Glauber dynamics of the Ising model with mixed couplings in a field on the rectangular lattice

Every site of the rectangular lattice (each site has 2 horizontal bonds and 2 vertical bonds) has a spin + or −. A configuration's weight has a factor 3/2 per horizontal bond with equal spins, 1/2 per vertical bond with equal spins and 3 per +. At rate 1 each site is redrawn given the rest. Bound the generator's least nonzero decay rate Δ, for all large periodic systems whose sides are multiples of 6 cells.

All bounds and ranges are rounded outwards (lower limits down, upper ones up). The percentage width comes from the printed bounds.

Dobrushin's bound. A one-site difference between two coupled copies heals at rate 1. It spreads to a neighbour no faster than its influence, the total variation by which it changes that neighbour's law. So Δ ≥ 1 − Σ influence. Throughout, outside neighbours are treated as independent, even if shared or adjacent, which only adds cases. A site's law, as one neighbour (the partner) changes, with one row for each value of its odds:
other neighbours | odds +:− without the partner | P(+) if the partner is +, − | influence
horizontal bond:
horizontal +, vertical ++ | 9:8 | 27/43, 3/7 | 60/301
horizontal +, vertical +− | 9:2 | 27/31, 3/4 | 15/124
horizontal +, vertical −− | 18:1 | 27/28, 12/13 | 15/364
horizontal −, vertical ++ | 1:2 | 3/7, 1/4 | 5/28
horizontal −, vertical +− | 2:1 | 3/4, 4/7 | 5/28
horizontal −, vertical −− | 8:1 | 12/13, 16/19 | 20/247
vertical bond:
horizontal ++, vertical + | 27:8 | 27/43, 27/31 | 324/1333
horizontal ++, vertical − | 27:2 | 27/31, 27/28 | 81/868
horizontal +−, vertical + | 3:2 | 3/7, 3/4 | 9/28
horizontal +−, vertical − | 6:1 | 3/4, 12/13 | 9/52
horizontal −−, vertical + | 2:3 | 1/4, 4/7 | 9/28
horizontal −−, vertical − | 8:3 | 4/7, 16/19 | 36/133
Here 1 − (2·60/301 + 2·9/28) is about −0.042, so it fails.

Pairs. Minus the generator is a sum H of projectors hₓ = 1 − (conditional average over site x), which commute unless adjacent, so H² ≥ H + Σ{h,h′} over bonds. Also {h,h′} ≥ −c(h + h′), with c the two sites' maximal correlation given the rest. The largest distinct values:
bond | their odds without each other | joint weights | c²
horizontal | 9:8, 9:8 | [[81,48], [48,64]] | 2880²/(129·112·129·112) = 3600/90601
vertical | 3:2, 3:2 | [[9,12], [12,4]] | 108²/(21·16·21·16) = 81/784
So the largest c on each bond equals the largest influence, and this gains nothing on Dobrushin.

The coefficient of h may depend on the other sites, which h leaves alone. An exact check shows {h,h′} + ah + a′h′ ≥ 0 with these a, listed by the site's odds without its partner, for partner +, −:
vertical bond: 27:8 → 0.204, 0.434; 27:2 → 0.089, 0.209; 3:2 → 0.253, 0.44; 6:1 → 0.156, 0.347; 8:3 → 0.232, 0.414; 2:3 → 0.253, 0.362
horizontal bond: 9:8 → 0.234, 0.164; 18:1 → 0.23, −0.024; 9:2 → 0.177, 0.081; 1:2 → 0.208, 0.186; 2:1 → 0.201, 0.142; 8:1 → 0.208, 0.025
Over its bonds, a site's a add up, for example, to 2·0.204 + 2·0.234 = 0.876 amid horizontal ++, vertical ++; 0.434 + 0.089 + 2·0.177 = 0.877 amid horizontal ++, vertical +−; 2·0.253 + 0.164 + 0.208 = 0.878 amid horizontal +−, vertical ++; 0.44 + 0.156 + 0.081 + 0.201 = 0.878 amid horizontal +−, vertical +−; 2·0.253 + 2·0.186 = 0.878 amid horizontal −−, vertical ++; 0.232 + 0.362 + 2·0.142 = 0.878 amid horizontal −−, vertical +−; 2·0.414 + 2·0.025 = 0.878 amid horizontal −−, vertical −−. The largest possible sum is 0.878, so Δ ≥ 0.122.

Clusters. A semidefinite program shares the products in H² among the bonds and the connected sets of k sites, so that each set's Σb{h,h′} + Σah is ≥ 0 for every boundary. Then Δ ≥ 1 − Σa, summed over the sets that contain a site.
k | shapes | boundary cases | Δ ≥ (each a constant) | Δ ≥ (each a depends on the neighbours) | unknowns in the latter | seconds
2 | 2 | 42 | fails (≈ −0.042) | 0.124 | 24 | 0.04
3 | 3 | 312 | none | 0.151 | 113 | 0.5
4 | 9 | 2428 | 0.0519 | 0.176 | 359 | 25
Without the positive products of non-neighbours, k = 4 gives 0.163.

Upper bound. Δ ≤ ⟨H²⟩/⟨H⟩ for any test function. Take Σεₓuₓ, with u = 1, −1 on +, − and ε changing sign across vertical bonds only. With dₓ = hₓuₓ, the ratio is 1 + 2Σ_bonds Re(ε*ε′)⟨dd′⟩/Σ_sites |ε|²⟨d²⟩. Each average lies between its extremes over all boundary conditions of a surrounding patch:
patch | ⟨d²⟩ | ⟨dd′⟩ horizontal | ⟨dd′⟩ vertical | Δ ≤
8 sites (0.01 s) | 0.459 to 0.88 | −0.161 to −0.046 | 0.089 to 0.224 | 0.694
10 sites (0.02 s) | 0.507 to 0.863 | −0.159 to −0.056 | 0.104 to 0.221 | 0.630
14 sites (0.02 s) | 0.54 to 0.831 | −0.148 to −0.071 | 0.123 to 0.215 | 0.534
20 sites (0.5 s) | 0.59 to 0.799 | −0.137 to −0.077 | 0.131 to 0.194 | 0.480
Per cell, the last is 1 + (−2·0.077 − 2·0.131)/(0.799). So 0.176 ≤ Δ ≤ 0.480, a width of 63% of the upper bound.